Is there a gap in a qubit chain with the move 1010 ↔ 1100?

Each site of an infinite chain has the states |0⟩, |1⟩, and H = Σhᵢ, where hᵢ acts on 4 consecutive sites as 3P₁ + P₂, with orthogonal projectors on
P₁: 2|1010⟩ − 3|1100⟩
P₂: |0000⟩
Bound Δ, the infimum of the positive spectrum over all finite defects and domain walls between zero-energy states.

All bounds are rounded outwards (lower ones down, upper ones up). The percentage width comes from the printed bounds.

The moves conserve the count N(1). Up to period 3, the repeating patterns on which no term acts are 1, 001 and 011.

Upper bounds. H maps a finite defect in such patterns only to other shapes and positions of it, and any positive level among these is at least Δ. A search of thousands of defects for low levels gave these examples:
- …111 00 111… and …111 010 111… form a closed class, which stays in place. On it 13H = [[27,−18], [−18,12]]. Here there is 1 zero mode, and the next level is 3.
- …111 0000 111… and …111 01000 111… form a closed class, which stays in place. On it 13H = [[40,−18], [−18,12]]. Here the lowest level is (26 − 2√130)/13 ≤ 0.2459.
- …111 001000 111…, …111 0101000 111… and …111 0110000 111… form a closed class, which stays in place. On it 13H = [[27,−18,0], [−18,24,−18], [0,−18,40]]. Here the lowest level is at most 0.176417, a root of 169x³ − 1183x² + 2040x − 324.

On 5 sites, h₁+h₂ splits the strings on which it acts into connected classes:
00000: 2
00001 (and 1 more with this spectrum): 1
01010 01100 (and 3 more with this spectrum): [[12,−18], [−18,27]]/13, eigenvalues 0, 3

On 7 sites, h₁+h₂+h₃+h₄ has these classes:
0000000: 4
0000001 (and 1 more with this spectrum): 3
0000010 (and 3 more with this spectrum): 2
0000100 (and 7 more with this spectrum): 1
0001010 0001100 (and 19 more with this spectrum): [[12,−18], [−18,27]]/13, eigenvalues 0, 3
0101000 0110000 (and 2 more with this spectrum): [[12,−18], [−18,40]]/13, characteristic polynomial 13x² − 52x + 12, eigenvalues (26 − 2√130)/13, (26 + 2√130)/13
0101010 0101100 0110010 (and 3 more with this spectrum): [[24,−18,−18], [−18,27,0], [−18,0,27]]/13, eigenvalues 0, 27/13, 51/13
1010000 1100000: [[25,−18], [−18,53]]/13, characteristic polynomial 13x² − 78x + 77, eigenvalues (39 − 2√130)/13, (39 + 2√130)/13

A short certificate, checked exactly, is M = 0.6{h₁,h₂} + 0.3{h₂,h₃} + 0.1{h₃,h₄} + 0.51{h₁,h₃} + 0.49{h₂,h₄} + {h₁,h₄} + ΣᵢΣ_P aᵢ(P) g(P) Pᵢ ≥ 0, where h = Σg(P) P:
projector | g | a₁, a₂, a₃, a₄ | g − Σa
P₁ | 3 | 1.28, 1.23, 0.18, 0.17 | 0.14
P₂ | 1 | 0.01, 0.01, 0.43, 0.41 | 0.14
The anticommutators have total weight 1 at each distance up to 3, as in H², and farther terms commute and have products ≥ 0. So the translates of M add up to at most H² − 0.14H, and Δ ≥ 0.14. On the tightest classes of connected states on which a term acts, M is
0000001: 327/100
0000010 (and 1 more with this spectrum): 61/50
0000100 (and 5 more with this spectrum): 1/100
0001010 0001100 (and 5 more with this spectrum): [[204,−306], [−306,459]]/1300, eigenvalues 0, 51/100
0010000: 41/100
0010100 0011000 (and 5 more with this spectrum): [[108,−162], [−162,243]]/650, eigenvalues 0, 27/50
0100000 (and 1 more with this spectrum): 26/25
0100001: 43/100
0101000 0110000 (and 1 more with this spectrum): [[369,−774], [−774,1625]]/325, eigenvalues 0.000847, 6.13
0101010 0101100 0110010 (and 1 more with this spectrum): eigenvalues 0, 0.00732, 5.03
1000000: 263/100
1010000 1100000: eigenvalues 0.523, 12.9
1010001 1100001: [[1536,−3222], [−3222,6769]]/1300, eigenvalues 0.00147, 6.39
1010100 1011000 1100100 (and 1 more with this spectrum): eigenvalues 0, 0.0137, 5.24

Lower bounds. Let εₘ be the least nonzero level of m consecutive terms with open ends. Terms more than 3 apart commute, so their products are ≥ 0, and ‖h‖ ≤ 3. Squaring the block and adding its translates, as Knabe did, then gives Δ ≥ (mεₘ − 3² × 3)/(m − 3), which no length below makes positive. More flexibly, a semidefinite program makes Σᵢⱼhᵢhⱼ/(m − |i − j|) − γΣhᵢ/m + Y⊗1 − 1⊗Y ≥ 0 on the block, where Y acts on the excited states of m − 1 terms, within each class of strings that they connect. Over all translates Y cancels and only distant products are missing, so H² ≥ γH and Δ ≥ γ.
m | largest matrix | εₘ ≥ | in the class of | unknowns in Y | γ | seconds
4 | 3 | 0.2458 | 0101000 | 22 | 0.1664 | 0.2
5 | 5 | 0.1764 | 10101000 | 59 | 0.1748 | 0.3
6 | 5 | 0.1764 | 010101000 | 152 | 0.176416 | 1
7 | 8 | 0.1764 | 0010101000 | – | not run | 0.09
8 | 8 | 0.1764 | 00010101000 | – | not run | 0.2
9 | 13 | 0.1764 | 000101010001 | – | not run | 0.3

What mattered at m = 6. Each version of that inequality is limited by a worst block state (uncertified), whose products at distance 0, 1, … add up to about the best γ, in units of its energy. With Y = 0 it has 2, 3, 11, 21, 21, 42% of its energy on successive terms (averaged over degenerate states), whereas Y forces equal shares.
version | % of its energy in the leading parts of h | products by distance | γ
Y = 0 | P₂: 63, P₁: 37 | 1.745, ≈0, −2.297, ≈0, ≈0, ≈0 | none
no products beyond distance 3 | P₂: 73, P₁: 27 | 1.531, ≈0, −1.355, ≈0 | 0.176416
full | P₂: 73, P₁: 27 | 1.531, ≈0, −1.355, ≈0, ≈0, ≈0 | 0.176416

So 0.176416 ≤ Δ ≤ 0.176417, a width of under 0.001% of the upper bound.